Frustrating spins 1 on a 7-site fragment of the face-centred cubic lattice

All 7 sites have spin s = 1. H = Σ J Sᵢ·Sⱼ over 12 bonds:
J = 1 on 1–4, 2–3, 2–5, 2–6, 3–7, 4–6, 5–7, 6–7
J = x on 2–4, 2–7, 3–5, 4–7
As x rises from 0, bound the first point x* at which the ground state's total spin changes.

Bounds are rounded outwards (lower ones down, upper ones up), and the intercepts and slopes of the states' lines are rounded up. Percentages come from the printed bounds.

Write H = A + xB. For x ≤ 0, Lieb–Mattis applies to the sublattices {1,3,5,6} and {2,4,7}, of spins 4×1 = 4 and 3×1 = 3, so S = 1. Let E be the lowest energy with S = 1, and F that of the other 7 sectors. Certified diagonalization (<0.1 s) gives, at x = 0:
S | multiplets | energy ≥ | slope ⟨B⟩ ≤
0 | 36 | −10.057 | 3.065
1 | 91 | −10.729 | 3.410
2 | 105 | −9.369 | 3.551
3 | 84 | −7.417 | 3.645
4 | 49 | −4.855 | 3.625
The 3 sectors left out have energy ≥ −1.529.

Split B into solvable pieces, with S(…) summing spins:
  0.5 S(2,4,7)² ≥ 0
  S₃·S₅ ≥ −1×(1 + 1) = −2
Subtract the squares' s(s+1) terms, 1.5×2 = 3. So B ≥ −2 − 3 = −5. By Weyl, F ≥ −10.057 − 5x while E's state at x = 0 gives E ≤ −10.728 + 3.41x, so x* ≥ 0.671/8.41 ≥ 0.0797.

E and F are concave, so they lie above their chords and below their states' lines ⟨A⟩ + x⟨B⟩. The spin holds while one of E's lines is under F's chords, and has changed once one of F's lines is under E's chords. A coarse scan first finds the spin changed at x = 1.5, so start there.
x = 1.5: E ≥ −9.441 with line −5.726 − 2.476x, and F ≥ −9.714 (S = 0) with line −6.032 − 2.453x.
  −10.728 + 3.41x minus F's chord is −0.671 at 0 and 4.101 at 1.5, so x* ≥ 1.5×0.671/4.772 ≥ 0.21.
  −6.032 − 2.453x minus E's chord is 4.697 at 0 and −0.2705 at 1.5, so x* ≤ 1.5×4.697/4.9675 ≤ 1.42.
x = 1: E ≥ −8.674 with line −8.956 + 0.284x, and F ≥ −8.602 (S = 0) with line −6.727 − 1.874x.
  −10.728 + 3.41x minus F's chord is −0.671 at 0 and 1.284 at 1, so x* ≥ 1×0.671/1.955 ≥ 0.34.
  −6.032 − 2.453x minus E's chord is 0.189 at 1 and −0.2705 at 1.5, so x* ≤ 1 + 0.5×0.189/0.4595 ≤ 1.21.
x = 0.5: E ≥ −9.252 with line −10.368 + 2.235x, and F ≥ −8.736 (S = 0) with line −9.791 + 2.111x.
  [0, 0.5] is safe: at worst, where two of E's lines meet at 0.36/1.175, −9.683 < −9.248.
  [0.5, 1] is safe: at worst, at 1, −8.672 < −8.602.
  −8.956 + 0.284x minus F's chord is −0.07 at 1 and 1.184 at 1.5, so x* ≥ 1 + 0.5×0.07/1.254 ≥ 1.02.
x = 1.1: E ≥ −8.655 with line −8.751 + 0.088x, and F ≥ −8.799 (S = 0) with line −6.536 − 2.057x.
  −8.956 + 0.284x minus F's chord is −0.07 at 1 and 0.1554 at 1.1, so x* ≥ 1 + 0.1×0.07/0.2254 ≥ 1.0310.
  −6.727 − 1.874x minus E's chord is 0.073 at 1 and −0.1334 at 1.1, so x* ≤ 1 + 0.1×0.073/0.2064 ≤ 1.0354.
x = 1.033: E ≥ −8.6649 with line −8.8844 + 0.2126x, and F ≥ −8.6648 (S = 0) with line −6.6599 − 1.9407x.
  −8.8844 + 0.2126x minus F's chord is −0.0698 at 1 and 0.0000158 at 1.033, so x* ≥ 1 + 0.033×0.0698/0.0698158 ≥ 1.0329.
  −6.6599 − 1.9407x minus E's chord is 0.0002569 at 1.033 and −0.13967 at 1.1, so x* ≤ 1.033 + 0.067×0.0002569/0.1399269 ≤ 1.0332.

So 1.0329 ≤ x* ≤ 1.0332. The width is 0.029% of the lower end, and Weyl's bound reached 7.7% of that end. To first order in x, S = 0 would cross at (−10.057 + 10.729)/(3.41 − 3.065) ≈ 1.95. Classical spins start to cant near 0.333. Further diagonalization finds a ground state with S = 0 at x = 1.04 and 1.5; S = 1 at x = 2 and 3; S = 0 at x = 5 and 10.